Spectral gap of a quantum graph with twelve vertices and 19 wires

The wires are AB, AD, AH, BC, BE, CE, CF, CJ, DK, DL, EF, FG, FI, GH, GJ, HI, HJ, IK, JK of length 1. The Hamiltonian is −d²/dx², with ψ continuous and outgoing slopes that add up to zero at each vertex, so λ₁ = 0. Bound the gap λ₂. Does deleting a wire raise it or lower it?

Bounds are rounded outwards (lower ones down, upper ones up). Percentages and ratios come from the printed bounds.

Cutting DL disconnects the graph, so rearrangement compares it only with an interval of the same length 19 (Nicaise): λ₂ ≥ π²/361 ≥ 0.0273.

From above, take ψ linear on each wire, with A = 3, B = −3, C = −4, D = 9, E = −5, F = −4, G = −2, H = 0, I = 0, J = −1, K = 4, L = 12.

wire | ℓ | ∫ψ′² | ∫ψ | ∫ψ²
AB | 1 | 36 | 0 | 3
AD | 1 | 36 | 6 | 39
AH | 1 | 9 | 3/2 | 3
BC | 1 | 1 | −7/2 | 37/3
BE | 1 | 4 | −4 | 49/3
CE | 1 | 1 | −9/2 | 61/3
CF | 1 | 0 | −4 | 16
CJ | 1 | 9 | −5/2 | 7
DK | 1 | 25 | 13/2 | 133/3
DL | 1 | 9 | 21/2 | 111
EF | 1 | 1 | −9/2 | 61/3
FG | 1 | 4 | −3 | 28/3
FI | 1 | 16 | −2 | 16/3
GH | 1 | 4 | −1 | 4/3
GJ | 1 | 1 | −3/2 | 7/3
HI | 1 | 0 | 0 | 0
HJ | 1 | 1 | −1/2 | 1/3
IK | 1 | 16 | 2 | 16/3
JK | 1 | 25 | 3/2 | 13/3
all | 19 | 198 | −3 | 321

With its mean removed, λ₂ ≤ 198/(321 − (−3)²/19) = 627/1015 ≤ 0.6178.

On all such functions, ∫ψ′² − 0.6∫ψ² has the diagonal (2.4, 2.4, 3.2, 2.4, 2.4, 3.2, 2.4, 3.2, 2.4, 3.2, 2.4, 0.8) and the off-diagonals −1.1 for ℓ = 1. Of its pivots 2.40, 1.90, 2.56, 1.73, 0.443, −5.28, 2.63, 2.92, 2.55, 3.77, 1.50, 0.028, one is negative, so these functions' gap exceeds 0.6. The rest of a general ψ vanishes at the vertices, adds its energy without a cross term, and costs at least π². By Cauchy–Schwarz, 1/λ₂ ≤ 1/0.6 + 1/π², so λ₂ ≥ 0.5656. Dividing the wires into equal elements, the same two arguments give:

length | nodes | lower | upper | width/upper | time
1 | 12 | 0.577 | 0.614 | 6.0% | 1 ms
1/2 | 31 | 0.5831 | 0.5919 | 1.5% | 3 ms
1/4 | 69 | 0.5843 | 0.5866 | 0.39% | 6 ms
1/8 | 145 | 0.58462 | 0.58517 | 0.094% | 20 ms

On a wire of length ℓ, a solution of energy k² is fixed by its end values, which allows an exact count. The number of levels below k² is Σ⌊kℓ/π⌋ plus the number of negative Gaussian pivots of the vertex matrix with diagonal Σ cot kℓ and off-diagonals −1/sin kℓ.

Here every kℓ is below π, so only the pivots count.

k | pivots, A to L | count
0.76466 | 3.13, 2.46, 3.32, 2.23, 0.500, −8.90, 3.36, 3.73, 3.25, 4.80, 1.89, 3.7×10⁻⁵ | 1
0.76467 | 3.13, 2.46, 3.32, 2.23, 0.500, −8.90, 3.36, 3.73, 3.25, 4.80, 1.89, −8.6×10⁻⁶ | 2

The count alone gives 0.584704 ≤ λ₂ ≤ 0.584721, and its lower bound is 21 times the first one.

Deleting a wire removes both a connection and some length. The same count is repeated for each wire that lies on a loop.

deleted | trial ψ at its vertices | new λ₂ ≥ | new λ₂ ≤ | change of midpoint
AB | 3, −3 | 0.37918 | 0.37919 | −35%
AD | 3, 9 | 0.36469 | 0.36470 | −38%
DK | 9, 4 | 0.38071 | 0.38072 | −35%
JK | −1, 4 | 0.46342 | 0.46343 | −21%
FI | −4, 0 | 0.47634 | 0.47635 | −19%
IK | 0, 4 | 0.49428 | 0.49430 | −15%
AH | 3, 0 | 0.48981 | 0.48982 | −16%
CJ | −4, −1 | 0.47725 | 0.47726 | −18%
BE | −3, −5 | 0.57000 | 0.57001 | −2.5%
FG | −4, −2 | 0.55600 | 0.55601 | −4.9%
GH | −2, 0 | 0.55851 | 0.55852 | −4.5%
BC | −3, −4 | 0.58223 | 0.58224 | −0.42%
CE | −4, −5 | 0.61743 | 0.61744 | +5.6%
EF | −5, −4 | 0.60601 | 0.60602 | +3.6%
GJ | −2, −1 | 0.57793 | 0.57794 | −1.2%
HJ | 0, −1 | 0.58017 | 0.58018 | −0.78%
CF | −4, −4 | 0.61090 | 0.61091 | +4.5%
HI | 0, 0 | 0.58484 | 0.58485 | +0.02%

Among these, the largest rise is 5.6%, for CE, and the largest fall is 38%, for AD.